A Delsarte–Yudin test of an eigenspace embedding of the dual polar graph of Sp(6, 2) as a ground state of 1/r² on S¹⁴

N = 135 classical particles lie on the unit sphere in ℝ¹⁵, and r is the chord between two. The energy E sums 1/r² over all 9045 pairs, and E₀ is its minimum. The candidate is the vertices of the dual polar graph of Sp(6, 2), which is distance-regular with intersection array {14, 12, 8; 1, 3, 7}, projected on the eigenspace −7 of its adjacency matrix and normalized.

Bounds are rounded outwards (lower ones down, upper ones up). Unlike other decimals, differences from a bound (also as percentages) use its printed value.

A vertex has 14, 56, 64 others at graph distances 1, 2, 3. The eigenvalue equation for the inner products t_i at distance i reads 14t₁ = −7, 1 + t₁ + 12t₂ = −7t₁, 3t₁ + 3t₂ + 8t₃ = −7t₂, so they are −1/2, 1/4, −1/8. Their squares sum to 9 over all vertices, which confirms the dimension 135/9 = 15.

With t = x·y = 1 − r²/2, a pair has f(t) = 1/(2 − 2t). The zonal polynomials of S¹⁴ are P₁ = t, P₂ = (15t² − 1)/14, P₃ = (17t³ − 3t)/14, P₄ = (323t⁴ − 102t² + 3)/224, P₅ = (399t⁵ − 190t³ + 15t)/224, … Decimals are calculated from unrounded values, and then rounded.
t | partners n | f | P₂ | P₃ | P₄ | P₅
−1/2 | 14 | 1/3 | 11/56 | −5/112 | −37/3584 | 121/7168
−1/8 | 64 | 4/9 | −7/128 | 25/1024 | 869/131072 | −7097/1048576
1/4 | 56 | 2/3 | −1/224 | −31/896 | −541/57344 | 1199/229376
So E/N = ½ Σ n f = 317/9. The candidate's structure factors S_k = 1 + Σ n P_k are S₁ = 0, S₂ = 0, S₃ = 0, S₄ = 1539/2048, S₅ = 17955/16384, so it's a 3-design. Any configuration's S_k are sums of squares, and for h = Σ c_k P_k,
2E/N = 135c₀ − h(1) + Σ n (f − h) + Σ_(k≥1) c_k S_k.
A bound needs h ≤ f and c₁, c₂, … ≥ 0.

Interpolating f at its own −1/2, −1/2, −1/8, −1/8, 1/4, 1/4 gives Newton coefficients 1/3, 2/9, 16/81, 128/729, 512/2187, 2048/6561, and h = 0.5396786 + 0.6073217 P₁ + 0.627598 P₂ + (187456/334611) P₃ + 0.3788292 P₄ + (65536/373977) P₅. It proves E₀/N ≥ 34.9838, and misses the candidate by (c₄S₄ + c₅S₅)/2 ≈ 0.238.

In an ideal 3-design, the 134 partners would have Σt = −1, Σt² = 8, Σt³ = −1. Gauss quadrature puts them at the roots of 17t² + 2t − 1, that is at −0.3084, 0.1907, with weights 53.21, 80.79. Let h touch f nearby. The divided differences of f at −1/3, −1/3, 1/5, 1/5 are
order 0: 3/8, 3/8, 5/8, 5/8
order 1: 9/32, 15/32, 25/32
order 2: 45/128, 75/128
order 3: 225/512
Newton's products expand as
t + 1/3 = 1/3 + P₁
(t + 1/3)² = 8/45 + (2/3) P₁ + (14/15) P₂
(t + 1/3)²(t − 1/5) = 2/225 + (118/765) P₁ + (98/225) P₂ + (14/17) P₃
So h = 137/256 + (2539/4352) P₁ + (133/256) P₂ + (1575/4352) P₃. The slack f − h = (225/512)(t + 1/3)²(t − 1/5)²/(1 − t) is nonnegative on [−1, 1). Hence E₀/N ≥ (135c₀ − h(1))/2 = (135 × 137/256 − 2)/2, and
35.1230 ≤ E₀/N ≤ 35.2223.

These bounds differ by 0.0993, which is 9.3% of the 1.07 saved over random positions. Of the slack, 28.1% comes from t = −1/2, 57.8% from t = −1/8 and 14.1% from t = 1/4. The candidate is not a ground state: numerical descent reaches a verified E/N ≤ 35.1769, which is below the candidate's E/N by 0.0453, or 46% of the gap. So 35.1230 ≤ E₀/N ≤ 35.1769.

Lower degrees give 33.2 (degree 1, contacts at −0.007) and 34.29 (degree 2, contacts at −1, 0.053).